Stretching zero-point energy of 1,1,1-trichlorodisilane

Consider the 7 bonds of 1,1,1-trichlorodisilane (SMILES [SiH3][Si](Cl)(Cl)Cl), leaving out all other motion: 1, 2 and 3 are Si–Cl (2.073 Å, a = 1.53 Å⁻¹); 4 is Si–Si (2.343 Å, a = 1.22 Å⁻¹); 5, 6 and 7 are Si–H (1.490 Å, a = 1.46 Å⁻¹). With Δrᵢ a bond's extension and aᵢ its Morse parameter, let xᵢ = aᵢΔrᵢ ∈ ℝ, pᵢ = −i∂/∂xᵢ and yᵢ = 1 − exp(−xᵢ). Wilson's kinetic matrix and B3LYP/def2-SVP force constants, rounded and without couplings under 0.4%, give symmetric matrices g and f. In cm⁻¹, H = p·gp + y·fy, with

p·gp = 2.54(p₁² + p₂² + p₃²) + 1.79p₄² + 36.9(p₅² + p₆² + p₇²) − 0.89(p₁p₂ + p₁p₃ + p₂p₃ + p₅p₆ + p₅p₇ + p₆p₇) − 0.79(p₁p₄ + p₂p₄ + p₃p₄) − 0.69(p₄p₅ + p₄p₆ + p₄p₇),
y·fy = 30400(y₁² + y₂² + y₃²) + 29000y₄² + 34100(y₅² + y₆² + y₇²) + 2700(y₁y₂ + y₁y₃ + y₂y₃) + 680(y₁y₄ + y₂y₄ + y₃y₄) + 370(y₁y₅ + y₁y₇ + y₂y₅ + y₂y₆ + y₃y₆ + y₃y₇) + 440(y₄y₅ + y₄y₆ + y₄y₇) + 480(y₅y₆ + y₅y₇ + y₆y₇).

Bound its lowest eigenvalue E. All claims are about this model, not about experiment.

Bounds, including any figure marked "at least", are rounded outwards (lower ones down, upper ones up); within lower bounds, ε and d·η/2 are rounded up, and the bonds' energies down. The percentages below come from the printed numbers.

Uncoupled, each bond would be a Morse oscillator with energy √(gᵢᵢfᵢᵢ) − gᵢᵢ/4, in all 3·277.243 + 227.390 + 3·1112.510 = 4396.649. Since |2gᵢⱼpᵢpⱼ| ≤ ε(gᵢᵢpᵢ² + gⱼⱼpⱼ²) for ε = |gᵢⱼ|/√(gᵢᵢgⱼⱼ), and likewise for f, paying for the cross terms leaves the shares (0.462, 0.462, 0.462, 0.313, 0.931, 0.931, 0.931) of the gᵢᵢ and (0.886, 0.886, 0.886, 0.943, 0.965, 0.965, 0.965) of the fᵢᵢ. So E ≥ 3·177.49 + 123.64 + 3·1054.64 = 3820.03, and with one quantum in bond 4 the next level is at least 4066.47.

Completing a square with any vector field F(x) gives p·gp ≥ div F − F·g⁻¹F. Take F = N(y − η) for a matrix N with diagonal d, so that div F = Σdᵢ(1 − yᵢ), and put η = f⁻¹d/2. What remains is a quadratic form, and

E ≥ tr N − d·η/2 whenever f − Nᵀg⁻¹N ⪰ 0.

For N = diag(199.5, 199.5, 199.5, 123, 1104.1, 1104.1, 1104.1) that matrix has the pivots 11900, 10800, 8470, 10100, 811, 609, 6.36, and E ≥ 4033.8 − 27.32. The choice N = √(gf) makes the matrix vanish. Its trace is half the sum of the harmonic frequencies 360.4, 540.2, 588.9, 588.9, 2231.7, 2249.0, 2249.0, which before their rounding is at least 4404.059. It has d = (272.47, 272.47, 272.47, 221.87, 1121.59, 1121.59, 1121.59) and η = (0.00390, 0.00390, 0.00390, 0.00332, 0.0162, 0.0162, 0.0162), whose unrounded values give d·η/2 ≤ 29.141.

From above, take the product of exp(−bᵢ(1 − mᵢ)xᵢ + bᵢyᵢ), with b = (109.4, 109.4, 109.4, 127.3, 30.4, 30.4, 30.4) and means ⟨y⟩ = m = (0.00398, 0.00398, 0.00398, 0.00342, 0.0162, 0.0162, 0.0162). Its energy is 2184.08 (kinetic) + 2183.98 (variances) + 29.38 (m·fm). Ritz's method multiplies it by polynomials in y. Each distance below is to the best opposite bound, 4374.918 or 4374.958, relative to the anharmonic correction 29.141.

method | bound | distance | time
N diagonal | ≥ 4006.48 | 1260% | 30 ms
N on bonds that meet (31 entries) | ≥ 4367.3 | 26% | 60 ms
N full (49 entries) | ≥ 4374.918 | 0.14% | 30 ms
degree 0 (1 function) | ≤ 4397.5 | 77% | 60 ms
degree 2 (36 functions) | ≤ 4376.4 | 5.1% | 60 ms
degree 4 (330 functions) | ≤ 4375.05 | 0.45% | 80 ms
degree 6 (1716 functions) | ≤ 4374.964 | 0.16% | 100 ms
degree 8 (6435 functions) | ≤ 4374.958 | 0.14% | 400 ms

Temple's inequality cannot start, since 4066.47 is 308 below the trial energy. So 4374.918 ≤ E ≤ 4374.958 for 1,1,1-trichlorodisilane, and the uncoupled value is too high by at least 21.

Forcing some entries of N to zero, and maximizing its trace again, shows what the 5 kinds of pair with the largest |NᵢⱼNⱼᵢ| are worth; the loss is the fall in the lower bound. Couplings are relative to the geometric mean of the diagonal, and the correlation of the y's is the Ritz state's.

pairs | bonds | in g | in f | correlation | loss
(1,4) (2,4) (3,4) | Si–Cl, Si–Si | −0.185 | 0.011 | −0.109 | 89
(1,2) (1,3) (2,3) | Si–Cl, Si–Cl | −0.175 | 0.044 | −0.118 | 130
(4,5) (4,6) (4,7) | Si–Si, Si–H | −0.042 | 0.007 | −0.018 | 25
(5,6) (5,7) (6,7) | Si–H, Si–H | −0.012 | 0.007 | −0.009 | 17
(1,5) (1,7) (2,5) (2,6) (3,6) (3,7) | Si–Cl, Si–H | 0 | 0.006 | −0.002 | 1.5

For other masses, recalculate the full N, and the Ritz value at degree 8 with b and m adapted to the new g. A deuteron on bond 5 makes g₅₅ = 19.09 and 4064.130 ≤ E ≤ 4064.171.

Gaps and ratios use the printed bounds unless stated. Intermediate decimals and uncertified values are each rounded from full precision. The final lower bound is that of the full N, kept to eight decimals.